Sums of squares for a spin-½ chain with XIZ, ZIX, XZ, ZX and YY terms

Each site n ∈ ℤ has a spin ½, with Pauli matrices Xₙ, Yₙ, Zₙ, and

H = Σₙ [−XₙZₙ₊₂ − ZₙXₙ₊₂ + 2 (XₙZₙ₊₁ + ZₙXₙ₊₁) + 1.5 YₙYₙ₊₁].

Bound the ground-state energy per site, e, by writing H as a constant plus squares.

Bounds are rounded outwards (lower ones down, upper ones up), but values after ≈ are rounded to the nearest. Gaps come from the printed numbers.

Term by term, e ≥ −7.5. Anticommuting terms do better, with a term shared among its translates where that helps: (−Z₁X₃ + X₁Z₂ + X₂Z₃)² = 3 and (−X₁Z₃ + 2Z₁X₂ + 1.5Y₂Y₃)² = 7.25, so e ≥ −√3 − √7.25 ≥ −4.425.

A square A†A has a nonnegative mean, and a Pauli string's lies in [−1, 1]. Write ≃ for equality once summed over translates.
A = 3 + 3Y₂Y₃ + 4Z₂X₃ − 2X₁Z₃ has A†A = 38 + 24X₂Z₃ + 18Y₂Y₃ + 24Z₂X₃ − 12X₁Z₃ ≃ 38 + 24X₁Z₂ + 18Y₁Y₂ + 24Z₁X₂ − 12X₁Z₃.
The summand of H is then ≃ (1/12) A†A − 19/6 − Z₁X₃, so e ≥ −19/6 − 1 = −25/6 ≈ −4.1667.

A better choice:
B = 2 + 2X₁Z₂ + 2Y₁Y₂ + 2Z₁X₂ − Y₂Y₃ − Y₁Y₃ has B†B = 18 + 16X₁Z₂ + 18Y₁Y₂ + 16Z₁X₂ − 8Y₂Y₃ − 8Y₁Y₃ ≃ 18 + 16X₁Z₂ + 10Y₁Y₂ + 16Z₁X₂ − 8Y₁Y₃.
C = 8 + Y₁Y₂ + Y₂Y₃ − 8X₁Z₃ + 8Y₁Y₃ − 8Z₁X₃ has C†C = 258 + 32Y₁Y₂ + 32Y₂Y₃ − 256X₁Z₃ + 258Y₁Y₃ − 256Z₁X₃ ≃ 258 + 64Y₁Y₂ − 256X₁Z₃ + 258Y₁Y₃ − 256Z₁X₃.
The summand of H is then ≃ (1/8) B†B + (1/256) C†C − 417/128 − (1/128) Y₁Y₃, so e ≥ −417/128 − 1/128 = −209/64 ≈ −3.2656.

A better choice:
D = 8 + 4iY₃ + X₂Z₃ − 6X₁Z₃ − 5Z₁Z₃ − 3X₃Z₅ has D†D = 151 − 12X₁X₂ − 10Z₁X₂ + 8X₂X₃ + 16X₂Z₃ − 48X₁X₃ − 96X₁Z₃ − 40Z₁X₃ − 80Z₁Z₃ − 48X₃Z₅ + 24Z₃Z₅ ≃ 151 − 4X₁X₂ + 16X₁Z₂ − 10Z₁X₂ − 48X₁X₃ − 144X₁Z₃ − 40Z₁X₃ − 56Z₁Z₃.
E = 12 − 8iY₃ + 6X₂X₃ + 6Z₂X₃ − 5X₁X₃ − 3Y₁Y₃ − 3Z₁X₃ − 5Z₃X₅ has E†E = 348 − 60X₁X₂ − 60X₁Z₂ − 36Z₁X₂ − 36Z₁Z₂ + 144X₂X₃ + 96X₂Z₃ + 144Z₂X₃ + 96Z₂Z₃ − 120X₁X₃ − 62X₁Z₃ − 72Y₁Y₃ − 72Z₁X₃ − 78Z₁Z₃ + 80X₃X₅ − 120Z₃X₅ ≃ 348 + 84X₁X₂ + 36X₁Z₂ + 108Z₁X₂ + 60Z₁Z₂ − 40X₁X₃ − 62X₁Z₃ − 72Y₁Y₃ − 192Z₁X₃ − 78Z₁Z₃.
F = 10 + 9X₁Z₂ + 8Y₁Y₂ + 8Z₁X₂ + 3X₂Z₃ + 2Z₂X₃ + 3X₁X₃ − 2X₁Z₃ + 3Y₁Y₃ − 3Z₁X₃ + 4Z₁Z₃ has F†F = 369 − 12X₁X₂ + 320X₁Z₂ + 304Y₁Y₂ + 328Z₁X₂ − 12Z₁Z₂ − 48X₂X₃ + 124X₂Z₃ + 60Y₂Y₃ + 94Z₂X₃ − 36Z₂Z₃ + 72X₁X₃ − 58X₁Z₃ + 48Y₁Y₃ − 72Z₁X₃ + 110Z₁Z₃ ≃ 369 − 60X₁X₂ + 444X₁Z₂ + 364Y₁Y₂ + 422Z₁X₂ − 48Z₁Z₂ + 72X₁X₃ − 58X₁Z₃ + 48Y₁Y₃ − 72Z₁X₃ + 110Z₁Z₃.
The summand of H is then ≃ 0.00408 D†D + 0.00279 E†E + 0.00412 F†F − 3.10728 + 0.02916 X₁X₂ + 0.005 X₁Z₂ + 0.00032 Y₁Y₂ + 0.00084 Z₁X₂ + 0.03036 Z₁Z₂ + 0.0108 X₁X₃ − 0.00054 X₁Z₃ + 0.00312 Y₁Y₃ − 0.00448 Z₁X₃ − 0.0071 Z₁Z₃, so e ≥ −3.199, after subtracting the sizes of the leftover strings.

Matrix-product states of bond dimension χ give e ≤ −3.031 (χ = 2) and −3.0569 (χ = 4 to 32). From its unrounded means, the best has ⟨D†D⟩ = 3.7, ⟨E†E⟩ = 9.4 and ⟨F†F⟩ = 10. With their weights these contribute 0.015 + 0.026 + 0.041 = 0.082 to its excess of about 0.142 over −3.199, and the leftover strings the rest. The best product state found has −3.0000, which puts the correlation energy at about 0.0569. Gaps to −3.0569 below are fractions of that.

A semidefinite program finds the best squares built from all strings, of limited length, in a window of sites, with leftover terms of H bounded by their size:

most factors | most sites spanned | window | strings | e ≥ | gap | time
1 | 1 | 4 | 13 | −6.00001 | 52× | 0.01 s
1 | 1 | 12 | 37 | −6.00001 | 52× | 0.02 s
2 | 2 | 4 | 40 | −3.250 | 339% | 0.01 s
2 | 2 | 10 | 112 | −3.140 | 146% | 0.08 s
2 | 3 | 6 | 100 | −3.085 | 49% | 0.07 s
3 | 3 | 4 | 112 | −3.250 | 339% | 0.04 s
3 | 3 | 6 | 208 | −3.0651 | 14% | 0.4 s
2 | 3 | 10 | 184 | −3.080 | 41% | 0.5 s
3 | 3 | 8 | 304 | −3.0615 | 8.1% | 3 s
3 | 4 | 6 | 397 | −3.0600 | 5.4% | 2 s

So −3.0600 ≤ e ≤ −3.0569. The lower bound comes from the row (3, 4, 6), by a separate certificate that is not printed.

uncertified mean | best row's optimum | trial state
XₙZₙ₊₂ | 0.549 | 0.546
ZₙXₙ₊₂ | 0.549 | 0.546
XₙZₙ₊₁ | −0.497 | −0.498
ZₙXₙ₊₁ | −0.497 | −0.498
YₙYₙ₊₁ | 0.019 | 0.017
XₙXₙ₊₁ | −0.475 | −0.478
ZₙZₙ₊₁ | −0.475 | −0.478
XₙXₙ₊₂ | 0.435 | 0.440
YₙYₙ₊₂ | 0.110 | 0.104